Bounds on the spin states of two spin-1 ions joined by two ligands at 105°

The cluster has eight orbitals and 12 electrons, with model parameters in eV:
- ions A and B: orbitals d₁ and d₂ at ε = −10; U = 8, J = 1
- ligands L and M: orbitals x and y at ε = −8; U = 4, J = 0.8
Each atom has Σ εᵢnᵢ + U Σ nᵢ↑nᵢ↓, plus Kanamori's (U − 5J/2)nᵢnⱼ − 2J Sᵢ·Sⱼ + J(c†ᵢ↑c†ᵢ↓cⱼ↓cⱼ↑ + h.c.) for each pair of its orbitals. The hopping −t Σσ (c†ᵢσ cⱼσ + h.c.) has t = 0.95 for A(d₁)–L(x) and A(d₁)–M(x); t = −0.95 for B(d₁)–L(x) and B(d₁)–M(x); t = 0.73 for A(d₁)–L(y), B(d₁)–L(y), A(d₁)–M(y) and B(d₁)–M(y); t = 0.1 for A(d₁)–B(d₁).

E(S) is this finite model's lowest energy with total spin S, measured from −62 eV, the rounded minimum without hopping. Which spin is lowest, and how much of the Hilbert space does a proof need?

Bounds are rounded outwards (lower ones down, upper ones up, after a tiny safety margin that can shift even round values). Unless stated otherwise, differences and percentages come from the printed numbers.

Write n(s) for an atom with n electrons and spin s. The atomic multiplets used below are
- A and B: 1(1/2) at −10; 2(1) at −15; 2(0) at −13; 3(1/2) at −11
- L and M: 2(1) at −14.4; 2(0) at −12.8 and −11.2; 3(1/2) at −16; 4(0) at −16

Sort the states of spin S into classes by the multiplet on each atom, merging classes that differ by a symmetry of the bond pattern. If a state's parts have lengths xₖ, then ⟨H⟩ ≥ Σ fₖxₖ² − 2Σ τₖₗxₖxₗ, where fₖ is class k's atomic energy and τₖₗ, for l < k, is the norm of the hopping between two classes. So this comparison matrix's lowest eigenvalue bounds E(S) from below. H also conserves the parity of the electron count in each of {A(d₁), L(x), L(y), M(x), M(y), B(d₁)}, A(d₂) and B(d₂), so each parity sector can have its own matrix, and E(S) is at least the least of their bounds. Numerically a lowest state lies in (even, odd, odd) for S = 0, 1 and 2. There the matrix has nine classes for S = 0, nine classes for S = 1 and four classes for S = 2. Hopping within a class lowers f by the amount shown.

class | A L M B | f | τ to earlier rows, S = 0 | τ to earlier rows, S = 1 | τ to earlier rows, S = 2 | x² at the bound, S = 0 | true weight
1 | 2(1) 4(0) 4(0) 2(1) | 0 | – | – | – | 0.705 | 0.774
2 | 2(1) 4(0) 4(0) 2(0) | 2 | no such state | – | no such state | – | –
3 | 2(0) 4(0) 4(0) 2(0) | 4 | – | no such state | no such state | 0.002 | 0.00002
4 | 3(1/2) 4(0) 3(1/2) 2(1) | 4 | 2.40 to 1, 0.0500 within | 2.40 to 1, 1.69 to 2, 0.100 within | 2.40 to 1, 0.100 within | 0.248 | 0.211
5 | 3(1/2) 4(0) 3(1/2) 2(0) | 6 | 2.40 to 3, 0.0866 to 4, 0.0500 within | 1.69 to 2, 0.0866 to 4, 0.0500 within | no such state | 0.008 | 0.0005
6 | 3(1/2) 3(1/2) 3(1/2) 3(1/2) | 8 | 1.76 to 4, 1.76 to 5 | 1.81 to 4, 1.50 to 5 | 1.90 to 4 | 0.012 | 0.008
7 | 3(1/2) 4(0) 4(0) 1(1/2) | 9 | 0.173 to 1, 0.100 to 3, 2.08 to 4, 1.20 to 5 | 0.141 to 1, 0.141 to 2, 2.08 to 4, 1.20 to 5 | no such state | 0.015 | 0.002
8 | 3(1/2) 4(0) 2(1) 3(1/2) | 9.6 | 0.847 to 4, 1.47 to 5 | 1.47 to 4, 1.20 to 5 | 1.69 to 4 | 0.003 | 0.001
9 | 3(1/2) 4(0) 2(0) 3(1/2) | 11.2 | 1.47 to 4, 0.847 to 5 | 1.47 to 4, 0.847 to 5 | no such state | 0.004 | 0.003
10 | 3(1/2) 4(0) 2(0) 3(1/2) | 12.8 | 1.47 to 4, 0.847 to 5 | 1.47 to 4, 0.847 to 5 | no such state | 0.003 | 0.0003

With their entries unrounded, the matrices' lowest eigenvalues are at least −1.447, −1.815 and −1.271. Next, keep all states below a cut in f. Alone they give an upper bound. Keeping their coupling to the rest, whose own block is replaced by floors from its comparison matrix, gives a lower bound. For S = 0 the cuts keep 1, 1, 21, 122 and 174 of 336 states. The last row is a verified diagonalization, and the others took 1.1 s in all.

method | E(0) | E(1) | E(2)
classes by charge alone | ≥ −2.626 | ≥ −2.146 | ≥ −1.350
classes by multiplet | ≥ −1.654 | ≥ −2.297 | ≥ −1.350
classes by multiplet and parity | ≥ −1.447 | ≥ −1.815 | ≥ −1.271
cut at 1 eV | [−1.447, 0.001] | [−1.815, 0.001] | [−1.271, 0.001]
cut at 3 eV | [−1.447, 0.001] | [−1.815, 0.001] | [−1.271, 0.001]
cut at 6 eV | [−1.277, −1.123] | [−1.272, −1.121] | [−1.223, −1.116]
cut at 10 eV | [−1.256, −1.216] | [−1.245, −1.218] | [−1.223, −1.222]
cut at 16 eV | [−1.256, −1.255] | [−1.245, −1.244] | [−1.223, −1.222]
all states | [−1.2560, −1.2559] | [−1.2450, −1.2449] | [−1.2221, −1.2220]

For S = 0 the multiplet bound in the sector shown misses the last row's upper end by 0.1911 eV, or 15% of |E(0)|, which measures the gain from hopping. Making the true state's couplings between classes all negative accounts for 0.1% of the unrounded slack; that part is interference around loops of classes. Finer classes needn't help: for S = 1, splitting the charge classes by multiplet lowers the bound. The ground state is a singlet, and the triplet is 10.9 to 11.1 meV higher. Given its upper bound, the rows down to the cut at 10 eV already exclude the other spins shown. Comparing the bounds by multiplet and parity with each other would wrongly favour S = 1. Successive intervals from S = 0 are in the ratio 1 : 2.08, where a Heisenberg coupling gives 1 : 2 and pure double exchange gives equal ones.

With every hopping scaled, the bound by multiplet and parity and a numerical eigenvector give these brackets.

factor | E(0) | E(1) | E(2) | width/|E(0)|
0.25 | [−0.0908, −0.0891] | [−0.0932, −0.0889] | [−0.08932, −0.08846] | 1.9%
0.5 | [−0.365, −0.346] | [−0.402, −0.344] | [−0.3486, −0.3413] | 5.5%
1.5 | [−3.144, −2.514] | [−3.991, −2.484] | [−2.540, −2.416] | 25%
2 | [−5.355, −3.980] | [−6.814, −3.926] | [−3.996, −3.784] | 35%